A four-state model of the N1–O5 spin correlation in [NH₂CHCHCHOH]⁺, bounded by hand

C₃H₆NO⁺ is the planar all-trans zigzag NH₂–CH–CH–CH–OH, numbered 1 to 5 in that order. Its chain bonds lie in the yz plane at ±30° to +y, with the even atoms towards +z, and all its angles are 120°, with the zigzag continued by the H on O5. It has N1–C2 = 1.32, C2–C3 = 1.41, C3–C4 = 1.38, C4–O5 = 1.30, N–H = 1.01, C–H = 1.09 and O–H = 0.97 Å. Take the Coulomb Hamiltonian Ĥ of 6 π electrons (32 more are frozen) in 5 orbitals: π₁² π₂² π₃² of Hartree–Fock (RHF) in cc-pVDZ, and the 2 virtual π combinations closest to the STO-3G space. A is the N1–O5 spin correlation, the scalar product of the π spins on the two atoms. Atomic orbitals are the valence STO-3G functions, projected on the active orbitals and Löwdin-orthogonalized.

Keep only the RHF determinant Φ and the normalized parts π₃² → π₄² of ĤΦ, π₁ π₂ → π₄² of AΦ and π₃² → π₅² of ĤΦ. In that order, rounding defines a finite model. With rows separated by semicolons, the energy above Φ's, in 0.01 Eh, is
H = [0, 7, 1, 8; 7, 61, 1, 13; 1, 1, 91, 0; 8, 13, 0, 87],
and A = −0.0062 + 0.01B, with
B = [0, 3, 7, −1; 3, −6, −11, 1; 7, −11, −26, 0; −1, 1, 0, 0].
Enclose ⟨B⟩ in the lowest eigenvector ψ of H, whose eigenvalue is E₀. Bounds are rounded outwards.

The bounds on s² and 2sΔ, and the second proof's energy U, are rounded up before they are used. Widths and the percentage come from the printed numbers.

Without its first row and column, H has Gershgorin discs that start at 61 − 1 − 13 = 47, 91 − 1 = 90 and 87 − 13 = 74. By interlacing, its second eigenvalue is at least β = 47. The discs of B give −44 ≤ B ≤ 11. A trial vector with mean energy U and variance σ² is within an angle of ψ whose sine s obeys s² ≤ σ²/(σ² + (β − U)²). If B has mean b and variance Δ² in it, splitting ψ along and across it gives b − 2sΔ − s²(b + 44) ≤ ⟨B⟩ ≤ b + 2sΔ + s²(11 − b).

Φ itself has U = b = 0, σ² = 7² + 1² + 8² = 114 and Δ² = 3² + 7² + 1² = 59. So s² ≤ 114/(114 + 47²) ≈ 0.0491, 2sΔ ≤ 3.41, and ⟨B⟩ lies in [−5.6, 4.0].

First-order perturbation theory gives (1, −7/61, −1/91, −8/87), and 20 times that rounds to v = (20, −2, 0, −2). Then v·v = 408, Hv = (−30, −8, 18, −40) and Bv = (−4, 70, 162, −22), so U = −504/408 ≈ −1.23529, σ² = 2888/408 − U² ≈ 5.5525, b = −176/408 ≈ −0.431 and Δ² = 31644/408 − b² ≈ 77.37. So s² ≤ 5.5525/(5.5525 + 48.235²) ≈ 0.00239, 2sΔ ≤ 0.861, and ⟨B⟩ lies in [−1.4, 0.5].

Correcting each entry but the first by its residual over H_ii − U gives (20, −2 + 10.5/62.2, −18/92.2, −2 + 42.5/88.2), and 5 times that rounds to v = (100, −9, −1, −8). Then v·v = 10146, Hv = (−128, 46, 0, −13) and Bv = (−26, 357, 825, −109), so U = −13110/10146 ≈ −1.292135, σ² = 18669/10146 − U² ≈ 0.17042, b = −5766/10146 ≈ −0.568 and Δ² = 820631/10146 − b² ≈ 80.56. So s² ≤ 0.17042/(0.17042 + 48.292²) ≈ 7.31×10⁻⁵, 2sΔ ≤ 0.154, and ⟨B⟩ lies in [−0.73, −0.41].

A second proof needs no gap. If H + λB − L is positive, its mean in ψ gives λ⟨B⟩ ≥ L − E₀ ≥ L − U, with U = −1.2921 from the last v. Each L is just under the lowest eigenvalue of H + λB, found numerically, at the best of 12 round λ of each sign. For λ = 0.05 and L = −1.3284 that matrix is [1.3284, 7.15, 1.35, 7.95; 7.15, 62.0284, 0.45, 13.05; 1.35, 0.45, 91.0284, 0; 7.95, 13.05, 0, 88.3284]. Eliminating from the last row up, exactly but shown rounded, leaves [0.61286, 5.97543, 1.35; 5.97543, 60.10034, 0.45; 1.35, 0.45, 91.0284], then [0.59284, 5.96876; 5.96876, 60.09811], and finally 0.59284 − 5.96876²/60.09811 ≈ 4×10⁻⁵. All pivots are positive, so ⟨B⟩ ≥ (−1.3284 + 1.2921)/0.05 = −0.726.

For λ = −0.05 and L = −1.2667 that matrix is [1.2667, 6.85, 0.65, 8.05; 6.85, 62.5667, 1.55, 12.95; 0.65, 1.55, 93.5667, 0; 8.05, 12.95, 0, 88.2667]. Eliminating from the last row up, exactly but shown rounded, leaves [0.53253, 5.66895, 0.65; 5.66895, 60.66675, 1.55; 0.65, 1.55, 93.5667], then [0.52802, 5.65818; 5.65818, 60.64107], and finally 0.52802 − 5.65818²/60.64107 ≈ 7×10⁻⁵. All pivots are positive, so ⟨B⟩ ≤ (−1.2667 + 1.2921)/(−0.05) = −0.508.

The second proof's interval is 1.5 times narrower than the first proof's best. Together they put ⟨B⟩ in [−0.726, −0.508], and this model's ⟨A⟩ in [−0.01346, −0.01128]. Diagonalization (uncertified) gives E₀ = −1.2951, a second eigenvalue of 55.8 against β = 47, and ⟨B⟩ = −0.617, of whose size the width is 35%. With all ¹A′ states of these orbitals, ⟨A⟩ would be −0.010; the bounds cover neither the truncation nor the rounding.